Kerr modes with pair hopping on an open chain of three sites

The a are boson annihilation operators, with no limit on the numbers n = a†a. Enclose the lowest eigenvalue E₀ of
  (a) H = −2a₁†a₁ − 2a₂†a₂ − 2a₃†a₃ + 5a₁†²a₁² + 3a₂†²a₂² + 5a₃†²a₃² − (12a₁ + 12a₂ + 12a₃ + a₂†²a₁² + a₃†²a₂² + h.c.)
  (b) H = 2a₁†a₁ + 2a₂†a₂ + 2a₃†a₃ + 5a₁†²a₁² + 5a₂†²a₂² + 5a₃†²a₃² − (6a₁ + 12a₂ + 6a₃ + 2a₂†²a₁² + 2a₃†²a₂² + h.c.)
  (c) H = 6a₁†a₁ − 2a₂†a₂ + 6a₃†a₃ + 3a₁†²a₁² + 4a₂†²a₂² + 3a₃†²a₃² − (4a₁ + 12a₂ + 4a₃ + a₂†²a₁² + a₃†²a₂² + h.c.)
  (d) H = −4a₁†a₁ + 4a₂†a₂ − 4a₃†a₃ + 5a₁†²a₁² + 7a₂†²a₂² + 5a₃†²a₃² − (12a₁ + 12a₂ + 12a₃ + 2a₂†²a₁² + 2a₃†²a₂² + h.c.)

Bounds are rounded outwards (lower ones down, upper ones up). Percentages come from the rounded numbers as printed.

(a) With |A|² = A†A, put each term that changes the n's into a square:
  (1/2)|2a₁² − a₂²|² = 2a₁†²a₁² + (1/2)a₂†²a₂² − (a₂†²a₁² + h.c.)
  (1/2)|a₂² − 2a₃²|² = (1/2)a₂†²a₂² + 2a₃†²a₃² − (a₃†²a₂² + h.c.)
  2|−3 + 2a₁|² = 18 + 8a₁†a₁ − (12a₁ + h.c.)
  (4/5)|−5 + 3a₂|² = 20 + (36/5)a₂†a₂ − (12a₂ + h.c.)
  2|−3 + 2a₃|² = 18 + 8a₃†a₃ − (12a₃ + h.c.)
Since a†²a² = n(n − 1), what is left is −56 and a function of each whole number n:
  3n₁(n₁ − 1) − 10n₁ ≥ −14, at n₁ = 2
  2n₂(n₂ − 1) − (46/5)n₂ ≥ −78/5, at n₂ = 3
  3n₃(n₃ − 1) − 10n₃ ≥ −14, at n₃ = 2
The squares are nonnegative, so adding all this gives E₀ ≥ −498/5 = −99.6.

For an upper bound, take coherent states with α = (1.2, 1.6, 1.2), which replace each a and a† by its α. Then ⟨H⟩ = −2·1.44 − 2·2.56 − 2·1.44 + 5·2.0736 + 3·6.5536 + 5·2.0736 − 24·1.2 − 24·1.6 − 24·1.2 − 2·3.6864 − 2·3.6864 = −81.2288.

Hence −99.6 ≤ E₀ ≤ −81.2288, a gap of 23% of the trial energy's depth below the vacuum (at 0). Numerically (uncertified) E₀ ≈ −85.5110, so the lower bound has 77% of the slack.

(b) Take
  (1/3)|3a₁² − 2a₂²|² = 3a₁†²a₁² + (4/3)a₂†²a₂² − (2a₂†²a₁² + h.c.)
  (1/3)|2a₂² − 3a₃²|² = (4/3)a₂†²a₂² + 3a₃†²a₃² − (2a₃†²a₂² + h.c.)
  6|−1 + a₁|² = 6 + 6a₁†a₁ − (6a₁ + h.c.)
  2|−3 + 2a₂|² = 18 + 8a₂†a₂ − (12a₂ + h.c.)
  6|−1 + a₃|² = 6 + 6a₃†a₃ − (6a₃ + h.c.)
What is left is −30 and
  2n₁(n₁ − 1) − 4n₁ ≥ −4, at n₁ = 1
  (7/3)n₂(n₂ − 1) − 6n₂ ≥ −22/3, at n₂ = 2
  2n₃(n₃ − 1) − 4n₃ ≥ −4, at n₃ = 1
So E₀ ≥ −136/3 ≥ −45.3334.

For an upper bound, take coherent states with α = (1, 1.2, 1). Then ⟨H⟩ = 2 + 2·1.44 + 2 + 5 + 5·2.0736 + 5 − 12 − 24·1.2 − 12 − 4·1.44 − 4·1.44 = −37.072.

Hence −45.3334 ≤ E₀ ≤ −37.072, a gap of 22% of the trial energy's depth below the vacuum (at 0). Numerically E₀ ≈ −38.3595, so the lower bound has 84% of the slack.

(c) Take
  (1/3)|3a₁² − a₂²|² = 3a₁†²a₁² + (1/3)a₂†²a₂² − (a₂†²a₁² + h.c.)
  (1/3)|a₂² − 3a₃²|² = (1/3)a₂†²a₂² + 3a₃†²a₃² − (a₃†²a₂² + h.c.)
  (2/3)|−2 + 3a₁|² = 8/3 + 6a₁†a₁ − (4a₁ + h.c.)
  2|−3 + 2a₂|² = 18 + 8a₂†a₂ − (12a₂ + h.c.)
  (2/3)|−2 + 3a₃|² = 8/3 + 6a₃†a₃ − (4a₃ + h.c.)
What is left is −70/3 and
  nothing on site 1
  (10/3)n₂(n₂ − 1) − 10n₂ ≥ −40/3, at n₂ = 2
  nothing on site 3
So E₀ ≥ −110/3 ≥ −36.6667.

For an upper bound, take coherent states with α = (0.8, 1.2, 0.8). Then ⟨H⟩ = 6·0.64 − 2·1.44 + 6·0.64 + 3·0.4096 + 4·2.0736 + 3·0.4096 − 8·0.8 − 24·1.2 − 8·0.8 − 2·0.9216 − 2·0.9216 = −29.7344.

Hence −36.6667 ≤ E₀ ≤ −29.7344, a gap of 23% of the trial energy's depth below the vacuum (at 0). Numerically E₀ ≈ −31.9766, so the lower bound has 68% of the slack.

(d) Take
  2|a₁² − a₂²|² = 2a₁†²a₁² + 2a₂†²a₂² − (2a₂†²a₁² + h.c.)
  (1/10)|5a₂² − 4a₃²|² = (5/2)a₂†²a₂² + (8/5)a₃†²a₃² − (2a₃†²a₂² + h.c.)
  2|−3 + 2a₁|² = 18 + 8a₁†a₁ − (12a₁ + h.c.)
  |−4 + 3a₂|² = 16 + 9a₂†a₂ − (12a₂ + h.c.)
  2|−3 + 2a₃|² = 18 + 8a₃†a₃ − (12a₃ + h.c.)
What is left is −52 and
  3n₁(n₁ − 1) − 12n₁ ≥ −18, at n₁ = 2
  (5/2)n₂(n₂ − 1) − 5n₂ ≥ −5, at n₂ = 1
  (17/5)n₃(n₃ − 1) − 12n₃ ≥ −86/5, at n₃ = 2
So E₀ ≥ −461/5 = −92.2.

For an upper bound, take coherent states with α = (1.4, 1.2, 1.4). Then ⟨H⟩ = −4·1.96 + 4·1.44 − 4·1.96 + 5·3.8416 + 7·2.0736 + 5·3.8416 − 24·1.4 − 24·1.2 − 24·1.4 − 4·2.8224 − 4·2.8224 = −75.568.

Hence −92.2 ≤ E₀ ≤ −75.568, a gap of 22% of the trial energy's depth below the vacuum (at 0). Numerically E₀ ≈ −79.3729, so the lower bound has 77% of the slack.